A rotating quantum dot: 3 spin-polarized electrons with angular momentum 7 at coupling 4

In the 2D continuum and in oscillator units, 3 spin-polarized electrons have H = Σ (pᵢ² + rᵢ²)/2 + Σ 4/rᵢⱼ, with three pairs. Bound the lowest energy E with total angular momentum 7.

Final and intermediate bounds are rounded outwards (lower ones down, upper ones up), with their coefficients rounded in the safe direction. Gaps come from the printed bounds.

1. No repulsion. Angular momentum 7 takes at least 7 quanta, so E ≥ 7 + 3 = 10.

2. A tangent. 1/r is convex in r², so 1/r ≥ 3/(2d) − r²/(2d³) for any d > 0, which leaves a solvable oscillator. The sum of rᵢⱼ² is the particle number times the sum of squared distances from the centre of mass, so only the relative modes soften, to a frequency Ω. Here Ω² = 1 − 12/d³ and the constant is 18/d. The 7 quanta cost 1 each in the centre of mass and Ω < 1 otherwise, so with zero-point motion the oscillators give at least 1 + 9Ω. At and near the optimized d:
d = 3: Ω = √(1 − 12/3³) ≥ 0.7453 and E ≥ 1 + 9·0.7453 + 18/3 ≥ 13.707
d = 3.3: Ω = √(1 − 12/3.3³) ≥ 0.8161 and E ≥ 1 + 9·0.8161 + 18/3.3 ≥ 13.799
d = 4.1: Ω = √(1 − 12/4.1³) ≥ 0.9087 and E ≥ 1 + 9·0.9087 + 18/4.1 ≥ 13.568

3. A determinant. Fill the unit oscillator's orbitals, labelled by right and left circular quanta: (1,0) (2,0) (4,0) for all spins parallel. The pair distribution follows from the form factors ⟨a|e^(ik·r)|b⟩, quoted without e^(−x/2), where x = k²/2. Each mode contributes the Laguerre polynomial Lₙ(y) on the diagonal, and the squared modulus (m!/n!)y^(n−m)[Lₘ^(n−m)(y)]² between m < n quanta, with y = x/2. The squared form factors between different orbitals are x − x²/2 + x³/16 for (1,0)(2,0); x³/12 − x⁴/48 + x⁵/768 for (1,0)(4,0); 3x²/4 − x³/2 + 11x⁴/96 − x⁵/96 + x⁶/3072 for (2,0)(4,0).
The diagonal form factors sum to 3 − 7x/2 + 7x²/8 − x³/12 + x⁴/384, whose square is 9 − 21x + 35x²/2 − 53x³/8 + 131x⁴/96 − 21x⁵/128 + 53x⁶/4608 − x⁷/2304 + x⁸/147456.
Exchange removes the sum of all squared moduli, 3 − 5x + 15x²/2 − 33x³/8 + 53x⁴/48 − 59x⁵/384 + 53x⁶/4608 − x⁷/2304 + x⁸/147456.
Halving the rest, Σ⟨e^(ik·rᵢⱼ)⟩ = (3 − 8x + 5x² − 5x³/4 + 25x⁴/192 − x⁵/192)e^(−x). By Fourier transformation, xʲe^(−x) adds to ⟨rˢ⟩ the Gaussian's value times (−s/2)(1 − s/2)…(j − 1 − s/2).
In Σ⟨1/rᵢⱼ⟩ the powers of x count as 1, 1/2, 3/4, 15/8, … times √(π/2), which gives (3 − 4 + 15/4 − 75/32 + 875/1024 − 315/2048)·√(π/2) ≤ 1.3874.
Its centre of mass isn't in the ground state, so the determinant is kept whole, with the oscillator energy 10, half of it kinetic.

4. The upper bound. Stretching that state by t gives ⟨H⟩ ≤ 5/t² + 5t² + 5.5496/t. At t = 1.13, E ≤ 15.212.

Result: 13.799 ≤ E ≤ 15.212. The gap is 27.1% of the trial energy's rise above step 1, 5.212.

The single tangent and the same determinant at other couplings, with gaps relative to the upper bound's rise above 10:
Coupling 0.8: 10.7911 ≤ 1 + 9·√(1 − 2.4/3.1³) + 3.6/3.1 ≤ E ≤ 5(1.03² + 1/1.03²) + 1.10992/1.03 ≤ 11.0951, a gap of 27.8%
Coupling 2.4: 12.3249 ≤ 1 + 9·√(1 − 7.2/3.2³) + 10.8/3.2 ≤ E ≤ 5(1.08² + 1/1.08²) + 3.32976/1.08 ≤ 13.2019, a gap of 27.4%
Coupling 6: 15.569 ≤ 1 + 9·√(1 − 18/3.5³) + 27/3.5 ≤ E ≤ 5(1.19² + 1/1.19²) + 8.3244/1.19 ≤ 17.607, a gap of 26.8%
Coupling 10: 18.909 ≤ 1 + 9·√(1 − 30/3.7³) + 45/3.7 ≤ E ≤ 5(1.3² + 1/1.3²) + 13.874/1.3 ≤ 22.081, a gap of 26.3%
Coupling 20: 26.388 ≤ 1 + 9·√(1 − 60/4.3³) + 90/4.3 ≤ E ≤ 5(1.5² + 1/1.5²) + 27.748/1.5 ≤ 31.971, a gap of 25.4%

Second case. 3 electrons (2 up, 1 down) have H = Σ (pᵢ² + rᵢ²)/2 + Σ 4/rᵢⱼ, with three pairs.

1. No repulsion. As in the last case.

2. A tangent. As in the last case.

3. A determinant. Fill the unit oscillator's orbitals, labelled by right and left circular quanta: (3,0) (4,0) for spin up; (0,0) for spin down. The squared form factors between different orbitals are 2x − 3x² + 13x³/8 − 19x⁴/48 + 3x⁵/64 − x⁶/384 + x⁷/18432 for (3,0)(4,0).
The diagonal form factors sum to 3 − 7x/2 + 9x²/8 − 5x³/48 + x⁴/384, whose square is 9 − 21x + 19x² − 17x³/2 + 193x⁴/96 − 97x⁵/384 + 77x⁶/4608 − 5x⁷/9216 + x⁸/147456.
Exchange removes the sum of all squared moduli, 2 − 3x + 5x²/2 − 13x³/12 + 5x⁴/16 − 11x⁵/192 + 7x⁶/1152 − x⁷/3072 + x⁸/147456 (spin up) and 1 (spin down).
Halving the rest, Σ⟨e^(ik·rᵢⱼ)⟩ = (3 − 9x + 33x²/4 − 89x³/24 + 163x⁴/192 − 25x⁵/256 + 49x⁶/9216 − x⁷/9216)e^(−x).
In Σ⟨1/rᵢⱼ⟩ the powers of x count as 1, 1/2, 3/4, 15/8, … times √(π/2), which gives (3 − 9/2 + 99/16 − 445/64 + 5705/1024 − 23625/8192 + 56595/65536 − 15015/131072)·√(π/2) ≤ 1.4674.
Its centre of mass isn't in the ground state, so the determinant is kept whole, with the oscillator energy 10, half of it kinetic.

4. The upper bound. Stretching that state by t gives ⟨H⟩ ≤ 5/t² + 5t² + 5.8696/t. At t = 1.14, E ≤ 15.495.

Result: 13.799 ≤ E ≤ 15.495. The gap is 30.9% of the trial energy's rise above step 1, 5.495.

The single tangent and the same determinant at other couplings, with gaps relative to the upper bound's rise above 10:
Coupling 0.8: 10.7911 ≤ 1 + 9·√(1 − 2.4/3.1³) + 3.6/3.1 ≤ E ≤ 5(1.03² + 1/1.03²) + 1.17392/1.03 ≤ 11.1573, a gap of 31.6%
Coupling 2.4: 12.3249 ≤ 1 + 9·√(1 − 7.2/3.2³) + 10.8/3.2 ≤ E ≤ 5(1.08² + 1/1.08²) + 3.52176/1.08 ≤ 13.3796, a gap of 31.2%
Coupling 6: 15.569 ≤ 1 + 9·√(1 − 18/3.5³) + 27/3.5 ≤ E ≤ 5(1.2² + 1/1.2²) + 8.8044/1.2 ≤ 18.010, a gap of 30.5%
Coupling 10: 18.909 ≤ 1 + 9·√(1 − 30/3.7³) + 45/3.7 ≤ E ≤ 5(1.3² + 1/1.3²) + 14.674/1.3 ≤ 22.697, a gap of 29.8%
Coupling 20: 26.388 ≤ 1 + 9·√(1 − 60/4.3³) + 90/4.3 ≤ E ≤ 5(1.53² + 1/1.53²) + 29.348/1.53 ≤ 33.023, a gap of 28.8%

Those upper bounds use this case's own determinant. H doesn't involve spin, so every level of the more polarized first case also occurs here, and its upper bounds carry over. At coupling 4 that improves 15.495 to E ≤ 15.212.